Free energy of the two-species Widom–Rowlinson gas on the simple cubic lattice

The infinite simple cubic lattice has a site at each integer (x,y,z). Bonds join sites that differ by (1,0,0), (0,1,0) or (0,0,1). Each site is empty (0, with n = 0) or holds a particle a or b (n = 1). cᵢⱼ is 1 for two particles of different species and otherwise 0. The Boltzmann weight has a factor (1 − cᵢⱼ) for each bond and (1/2)^nᵢ for each site. Z sums these weights on a box of N sites with free boundaries. Bound p = lim (ln Z)/N, which is −βf per site.

Bounds are rounded outwards (lower ones down, upper ones up), and the gaps between them come from the printed numbers.

Give the states 0, a, b independent probabilities (2/3, 1/3, 0) on every site, which breaks no exclusion. By Gibbs–Bogoliubov, p is at least any state's entropy plus its mean log weight, here 0.6365 + (1/3) ln(1/2), so p ≥ 0.4054.

Order the sites by z, then y, then x, and write the weight as a product of one factor W per site, which depends on that site and on a few earlier ones, its shield. Summing over the last site turns its W into a number R(shield), and so on backwards, so each site multiplies Z by between min R and max R. Moving a positive factor from some sites in one W to their translates in another leaves p unchanged, and can make R more even. Site 0 is the origin, and its shield is the first k of 1, 2, … = (−1,0,0), (0,−1,0), (0,0,−1), (1,−1,0), (0,1,−1), (1,0,−1), (1,1,−1), (2,−1,0), (0,2,−1), (−1,1,−1), (2,0,−1). Shield states are listed up to permuting the species. States that break an exclusion within the shield cannot occur, and are left out.

With nothing moved, only the sites that interact with site 0 matter.
W = (1 − c₀₁)(1 − c₀₂)(1 − c₀₃) · (1/2)^n₀, so R(000) = 1 + 2×1/2 = 2, R(0ab) = R(a0b) = R(aab) = R(ab0) = R(aba) = R(abb) = 1, and otherwise R = 3/2.
Hence 1 ≤ e^p ≤ 2, and 0.000 ≤ p ≤ 0.694.

At k = 3, move factors from 1 to 0; 2 to 0 and 3 to 0.
W = (1 − c₀₁)(1 − c₀₂)(1 − c₀₃) · (1/2)^n₀ · (8/9)^(3n₀ − n₁ − n₂ − n₃), so R(000) = 1 + 2×256/729 = 1241/729, R(00a) = R(0a0) = R(a00) = 9/8 + 32/81 = 985/648, R(0aa) = R(a0a) = R(aa0) = 81/64 + 4/9 = 985/576, R(0ab) = R(a0b) = R(ab0) = 81/64, R(aaa) = 729/512 + 1/2 = 985/512, R(aab) = R(aba) = R(abb) = 729/512.
Hence 81/64 ≤ e^p ≤ 985/512, and 0.235 ≤ p ≤ 0.655.

At k = 4, move factors from 1 to 0; 2 to 0; 3 to 0 and 1,2 to 0,4.
With the exclusion already obeyed on 2–4, W = (1 − c₀₁)(1 − c₀₂)(1 − c₀₃) · (1/2)^n₀ · (5/6)^(2n₀ − n₀n₄ − n₁ + n₁n₂ − n₂) · (4/5)^(c₀₄ − c₁₂ + n₀ − n₃). The 32 sums run from R(0ab0) = 3/2 to R(0aaa) = 3/2 + 1/2 = 2.
Hence 3/2 ≤ e^p ≤ 2, and 0.405 ≤ p ≤ 0.694.

Next, arbitrary moved factors are optimized for each side separately, the lower one by a local search. The upper bound is then the Markov entropy decomposition, which replaces the entropy per site by that of a site given its shield. Gaps are relative to Δ ≈ 0.465, the midpoint of the best bounds.
k | shield states | p ≥ | p ≤ | gap/Δ | time
3 | 14 | 0.428 | 0.578 | 32% | 0.1 s
4 | 32 | 0.430 | 0.518 | 19% | 0.2 s
5 | 74 | 0.435 | 0.517 | 18% | 0.3 s
6 | 179 | 0.440 | 0.482 | 9.0% | 0.4 s
7 | 368 | 0.440 | 0.481 | 8.8% | 0.8 s
8 | 893 | 0.440 | 0.481 | 8.8% | 1 s
9 | 2,219 | 0.443 | 0.478 | 7.5% | 3 s
10 | 5,738 | 0.450 | 0.476 | 5.6% | 7 s
11 | 14,357 | 0.456 | 0.474 | 3.9% | 5 s

Adding (1,0,−1) at k = 6 divides the gap by 2.0, while adding (2,−1,0) at k = 8 doesn't change it to the digits shown. The Bethe approximation, 0.4581, is not excluded by the bounds. At k = 7, the upper bound is 0.694 with nothing moved, 0.578 with one-site factors, 0.488 with pairs and 0.481 with triples, as with all factors.

The local distribution that attains the k = 11 upper bound has, uncertified, ⟨nᵢ⟩ = 0.302, against 0.333 in the product state. With the weight (1/2)^(nᵢ) changed to w^(nᵢ), the bounds on p are these.
w | product state ≥ | k = 7 ≥ | k = 7 ≤
1/5 | 0.182 | 0.2479 | 0.2565
1/3 | 0.287 | 0.346 | 0.367
2/5 | 0.336 | 0.387 | 0.415
1/2 | 0.405 | 0.440 | 0.481
3/5 | 0.470 | 0.481 | 0.540
2/3 | 0.510 | 0.514 | 0.578
4/5 | 0.587 | 0.587 | 0.648